Bounds on the spin states of a linear bridge between formally t₂g¹ and t₂g⁴ ions

The cluster has eight orbitals and nine electrons, with model parameters in eV:
- ion A: orbitals xz, yz and xy at ε = 0.4, with xz raised by 1; U = 5, J = 0.8
- ligand L: orbitals x and y at ε = 0; no interaction
- ion B: orbitals xz, yz and xy at ε = −11.4, with xz and yz raised by 1; U = 5, J = 0.8
Each atom has Σ εᵢnᵢ + U Σ nᵢ↑nᵢ↓, plus Kanamori's (U − 5J/2)nᵢnⱼ − 2J Sᵢ·Sⱼ + J(c†ᵢ↑c†ᵢ↓cⱼ↓cⱼ↑ + h.c.) for each pair of its orbitals. The hopping −t Σσ (c†ᵢσ cⱼσ + h.c.) has t = 0.6 for A(xz)–L(x), A(yz)–L(y), B(xz)–L(x) and B(yz)–L(y).

E(S) is this finite model's lowest energy with total spin S, measured from −23.6 eV, the rounded minimum without hopping. Which spin is lowest, and how much of the Hilbert space does a proof need?

Bounds are rounded outwards (lower ones down, upper ones up, after a tiny safety margin that can shift even round values). Unless stated otherwise, differences and percentages come from the printed numbers.

Write n(s) for an atom with n electrons and spin s. The atomic multiplets used below are
- A: 1(1/2) at 0.4; 2(1) at 3.4 and 4.4; 2(0) at 5 and 6; 3(3/2) at 10
- L: 0 for any filling
- B: 3(1/2) at −22.481; 4(1) at −24; 4(0) at −22.4; 5(1/2) at −20

Sort the states of spin S into classes by the multiplet on each atom. If a state's parts have lengths xₖ, then ⟨H⟩ ≥ Σ fₖxₖ² − 2Σ τₖₗxₖxₗ, where fₖ is class k's atomic energy and τₖₗ, for l < k, is the norm of the hopping between two classes. So this comparison matrix's lowest eigenvalue bounds E(S) from below. H also conserves the parity of the electron count in each of {A(xz), L(x), B(xz)}, {A(yz), L(y), B(yz)}, A(xy) and B(xy), so each parity sector can have its own matrix, and E(S) is at least the least of their bounds. Numerically a lowest state lies in (odd, odd, odd, even) for S = 1/2 and 3/2. There the matrix has 152 classes for S = 1/2 and 104 classes for S = 3/2, of which the table lists the main ones.

class | A L B | f | τ to earlier rows, S = 1/2 | τ to earlier rows, S = 3/2 | x² at the bound, S = 3/2 | true weight
1 | 1(1/2) 4(0) 4(1) | 0 | – | – | 0.851 | 0.873
2 | 1(1/2) 4(0) 4(0) | 1.6 | – | no such state | – | –
3 | 2(1) 3(1/2) 4(1) | 3 | 0.735 to 1 | 0.735 to 1 | 0.055 | 0.047
4 | 1(1/2) 3(1/2) 5(1/2) | 4 | 0.849 to 1, 0.849 to 2 | 0.849 to 1 | 0.039 | 0.036
5 | 2(1) 3(1/2) 4(1) | 4 | 0.735 to 1 | 0.735 to 1 | 0.031 | 0.027
6 | 2(1) 4(0) 3(1/2) | 4.519 | 0.693 to 3 | 0.693 to 3 | 0.001 | 0.0005
7 | 2(0) 3(1/2) 4(1) | 4.6 | 0.424 to 1 | 0.424 to 1 | 0.007 | 0.007
8 | 2(1) 3(1/2) 4(0) | 4.6 | 0.735 to 2, 0.566 to 6 | 0.566 to 6 | 0.0003 | 0.00003
9 | 2(0) 3(1/2) 4(1) | 5.6 | 0.424 to 1 | 0.424 to 1 | 0.005 | 0.005
10 | 2(1) 2(0) 5(1/2) | 7 | 0.900 to 3, 0.600 to 4, 0.600 to 8 | 0.900 to 3, 0.600 to 4, 0.600 to 8 | 0.002 | 0.001
11 | 2(1) 2(1) 5(1/2) | 7 | 0.600 to 3, 0.735 to 4, 0.735 to 8 | 0.600 to 3, 0.600 to 4, 0.735 to 8 | 0.002 | 0.0006
12 | 2(1) 2(0) 5(1/2) | 8 | 0.600 to 4, 0.900 to 5 | 0.600 to 4, 0.900 to 5 | 0.001 | 0.0006
13 | 2(1) 2(1) 5(1/2) | 8 | 0.735 to 4, 0.600 to 5 | 0.600 to 4, 0.600 to 5 | 0.0009 | 0.0004
14 | 3(3/2) 2(1) 4(1) | 9.6 | 0.693 to 3, 0.693 to 5 | 0.693 to 3, 0.693 to 5 | 0.0009 | 0.0007
the rest | … | … | … | … | 0.004 | 0.001

With their entries unrounded, the whole matrices' lowest eigenvalues are at least −0.6181 and −0.5799. Next, keep all states below a cut in f. Alone they give an upper bound. Keeping their coupling to the rest, whose own block is replaced by floors from its comparison matrix, gives a lower bound. For S = 3/2 the cuts keep 2, 10, 114, 235 and 611 of 1344 states. The last row is a verified diagonalization, and the others took 59 s in all.

method | E(1/2) | E(3/2)
classes by charge alone | ≥ −0.7149 | ≥ −0.6850
classes by multiplet | ≥ −0.7382 | ≥ −0.6616
classes by multiplet and parity | ≥ −0.6181 | ≥ −0.5799
cut at 1 eV | [−0.619, 0.001] | [−0.580, 0.001]
cut at 3 eV | [−0.619, 0.001] | [−0.580, 0.001]
cut at 6 eV | [−0.5642, −0.4998] | [−0.5668, −0.5018]
cut at 10 eV | [−0.5386, −0.5244] | [−0.5433, −0.5285]
cut at 16 eV | [−0.5359, −0.5354] | [−0.5404, −0.5399]
all states | [−0.53581, −0.53580] | [−0.54024, −0.54023]

For S = 3/2 the multiplet bound in the sector shown misses the last row's upper end by 0.03967 eV, or 7.3% of |E(3/2)|, which measures the gain from hopping. Making the true state's couplings between classes all negative accounts for 0.1% of the unrounded slack; that part is interference around loops of classes. Finer classes needn't help: for S = 1/2, splitting the charge classes by multiplet lowers the bound. The ground state is a quartet, as the same diagonalization puts the spins not shown at or above 2.047 eV, and the doublet is 4.42 to 4.44 meV higher. Given its upper bound, the rows down to the cut at 10 eV already exclude the other spin shown. Comparing the bounds by multiplet and parity with each other would wrongly favour S = 1/2.

With every hopping scaled, the bound by multiplet and parity and a Lanczos vector give these brackets.

factor | E(1/2) | E(3/2) | width/|E(3/2)|
0.25 | [−0.03559, −0.03525] | [−0.03545, −0.03527] | 0.51%
0.5 | [−0.1448, −0.1394] | [−0.1425, −0.1397] | 2.0%
1.5 | [−1.519, −1.141] | [−1.339, −1.158] | 16%
2 | [−2.873, −1.909] | [−2.434, −1.952] | 25%